Classical Heisenberg spins on the simple cubic lattice, with J₁, J₄ and J₅

The infinite simple cubic lattice consists of the integer points (x, y, z), with metric R² = x² + y² + z². Each site has a classical unit vector S in three dimensions, and H = Σ J Sᵢ·Sⱼ, counting each pair once, with couplings labelled by symmetry class.

class | R² | example | pairs per site
1 | 1 | (0,0,0) to (1,0,0) | 3
4 | 4 | (0,0,0) to (2,0,0) | 3
5 | 5 | (0,0,0) to (2,1,0) | 12

Bound the ground-state energy per site, E₀, for (J₁, J₄, J₅) = (−4, 1, −2), (2, −1, −1), (3, 1, −1) and (−3, 2, 2).

Decimal bounds are rounded outwards (lower ones down, upper ones up). The field that saturates the spins is rounded up, and gaps come from the printed bounds.

The Luttinger–Tisza method relaxes |S| = 1 on every site to ⟨|S|²⟩ = 1 on average. The energy is then a quadratic form in Fourier modes, so E₀ ≥ min λ(k), where λ is Λ = ½ Σ J e^(ik·r), summed over the separations r. Here k·r = ux + vy + wz.
Λ = J₁(cos u + cos v + cos w) + J₄(cos 2u + cos 2v + cos 2w) + 2J₅(cos 2u cos v + cos 2u cos w + cos u cos 2v + cos u cos 2w + cos 2v cos w + cos v cos 2w)

Symmetric points of the zone give:
k₁ = (0°, 0°, 0°): 3J₁ + 3J₄ + 12J₅
k₂ = (180°, 0°, 0°): J₁ + 3J₄ + 4J₅
k₃ = (180°, 180°, 0°): 3J₄ − J₁ − 4J₅
k₄ = (180°, 180°, 180°): 3J₄ − 3J₁ − 12J₅

For (−4, 1, −2), in terms of each class's mean C = ⟨Sᵢ·Sⱼ⟩, the energy per site is E = −12C₁ + 3C₄ − 24C₅ ≥ −39. A squared sum of the spins a, b, c, … of a cluster is never negative, and averaging it over the cluster's symmetry images constrains these means. Brackets give the classes of its pairs. Elaborate squares can do better than simple ones, but are listed only where they match the best bound from λ.
On the triangle a (0,0,0), b (2,0,0), c (1,2,0) [ab in class 4; ac, bc in 5], ⟨|a + b − 2c|²⟩ = 6 + 2C₄ − 8C₅, so L₁ = 3 + C₄ − 4C₅ ≥ 0. So E + 33 = 3L₁ + 12(1 − C₁) + 12(1 − C₅) ≥ 0.
In floating point, λ = −33, −9, 15, 39 at the symmetric points. The least found is −33, at k₁.
Collinear spins at azimuth k·r on the site at r, with k = (0°, 0°, 0°), all at polar angle 90° (as whenever none is given), have C = (1, 1, 1) and E = −33. So E₀ = −33. Relative to the size of the upper bound, the gaps were 18% (bonds) and 0 (squares).

For (2, −1, −1), E = 6C₁ − 3C₄ − 12C₅ ≥ −21.
On the rectangle a (0,0,0), b (2,0,0), c (0,1,0), d (2,1,0) [ac, bd in 1; ab, cd in 4; ad, bc in 5], ⟨|a − b + c − d|²⟩ = 4 + 4C₁ − 4C₄ − 4C₅, so L₂ = 1 + C₁ − C₄ − C₅ ≥ 0.
On a (0,0,−1), b (0,−1,0), c (1,0,0), d (2,0,0), e (0,1,0), f (0,0,1) [cd in 1; ab, ac, ae, bc, bf, ce, cf, ef in a further class 2, with R² = 2; af, be in 4; ad, bd, de, df in 5], ⟨|c + 3d − a − b − e − f|²⟩ = 14 + 6C₁ + 4C₄ − 24C₅, so L₃ = 7 + 3C₁ + 2C₄ − 12C₅ ≥ 0. So E + 9 = (21/5)L₂ + (3/5)L₃ + (3/5)(1 − C₅) ≥ 0.
Here λ = −9, −5, −1, 3 at the symmetric points. The least found is −9, at k₁.
Collinear spins with k = (0°, 0°, 0°) have C = (1, 1, 1) and E = −9. So E₀ = −9. The gaps were 133% (bonds) and 0 (squares).

For (3, 1, −1), E = 9C₁ + 3C₄ − 12C₅ ≥ −24.
On a (−1,−1,0), b (0,0,0), c (1,0,0), d (0,1,0) [bc, bd in 1; ab, cd in 2; ac, ad in 5], ⟨|b + c + d − a|²⟩ = 4 + 4C₁ − 4C₅, so L₄ = 1 + C₁ − C₅ ≥ 0.
On (0,0,0), (1,0,0), (2,0,0) [ab, bc in 1; ac in 4], L₅ = ⟨|a + b + c|²⟩ = 3 + 4C₁ + 2C₄ ≥ 0. So E + 285/26 = (9/13)L₃ + (48/13)L₄ + (21/26)L₅ ≥ 0.
Here λ = 0, 2, 4, 6 at the symmetric points. A numerical search suggests the line k = (q, q, q). Along it, with t = cos q, λ = −24t³ + 6t² + 21t − 3, which is least at t = −0.4631. The least found is −9.0547, at k = (117.6°, 117.6°, 117.6°). A grid of N steps along each reciprocal period misses at most B(2π/N)²/8, where B sums bounds on Λ's second derivatives in those phases. With B = 81, the grids N = 8, 64, 8192 (refined only where needed, in interval arithmetic) have the least λ = −8.0711, −9.0520, −9.0547, and so prove E₀ ≥ −14.4, −9.150, −9.0548, in 0.3 s.
Coplanar spins with k = (117.6°, 117.6°, 117.6°) have C = (−0.46330, −0.57071, 0.26441) and E ≤ −9.0547. So −9.0548 ≤ E₀ ≤ −9.0547. The gaps were 165% (bonds), 21% (squares) and 0.0011% (Luttinger–Tisza, all from the grid and rounding). The lower bound used only ⟨|S|²⟩ = 1, so it holds for every mode. The uniform mode has eigenvalue 0, so at magnetization M, E ≥ −9.0548 + 9.0548M², and a field h ≥ 18.11, which adds −hM, saturates the spins.

For (−3, 2, 2), E = −9C₁ + 6C₄ + 24C₅ ≥ −39.
On the sites of L₄, ⟨|a − b + c + d|²⟩ = 4 − 4C₁ + 4C₅, so L₆ = 1 − C₁ + C₅ ≥ 0.
On the sites of L₁, L₇ = ⟨|a + b + c|²⟩ = 3 + 2C₄ + 4C₅ ≥ 0.
On the sites of L₂, ⟨|a − b − c + d|²⟩ = 4 − 4C₁ − 4C₄ + 4C₅, so L₈ = 1 − C₁ − C₄ + C₅ ≥ 0. So E + 81/4 = (15/2)L₆ + (15/4)L₇ + (3/2)L₈ ≥ 0.
Here λ = 21, 11, 1, −9 at the symmetric points. A numerical search suggests the line k = (q, q, q). Along it, with t = cos q, λ = 48t³ + 12t² − 33t − 6, which is least at t = 0.4026. The least found is −14.2085, at k = (66.3°, 66.3°, 66.3°). With B = 153, the grids N = 8, 64, 8192 have the least λ = −13, −14.1821, −14.20846, and so prove E₀ ≥ −24.8, −14.37, −14.2085, in 0.2 s.
Coplanar spins with k = (66.3°, 66.3°, 66.3°) have C = (0.401948, −0.676876, −0.272069) and E ≤ −14.2084. So −14.2085 ≤ E₀ ≤ −14.2084. The gaps were 174% (bonds), 43% (squares) and 0.00070% (Luttinger–Tisza, all from the grid and rounding).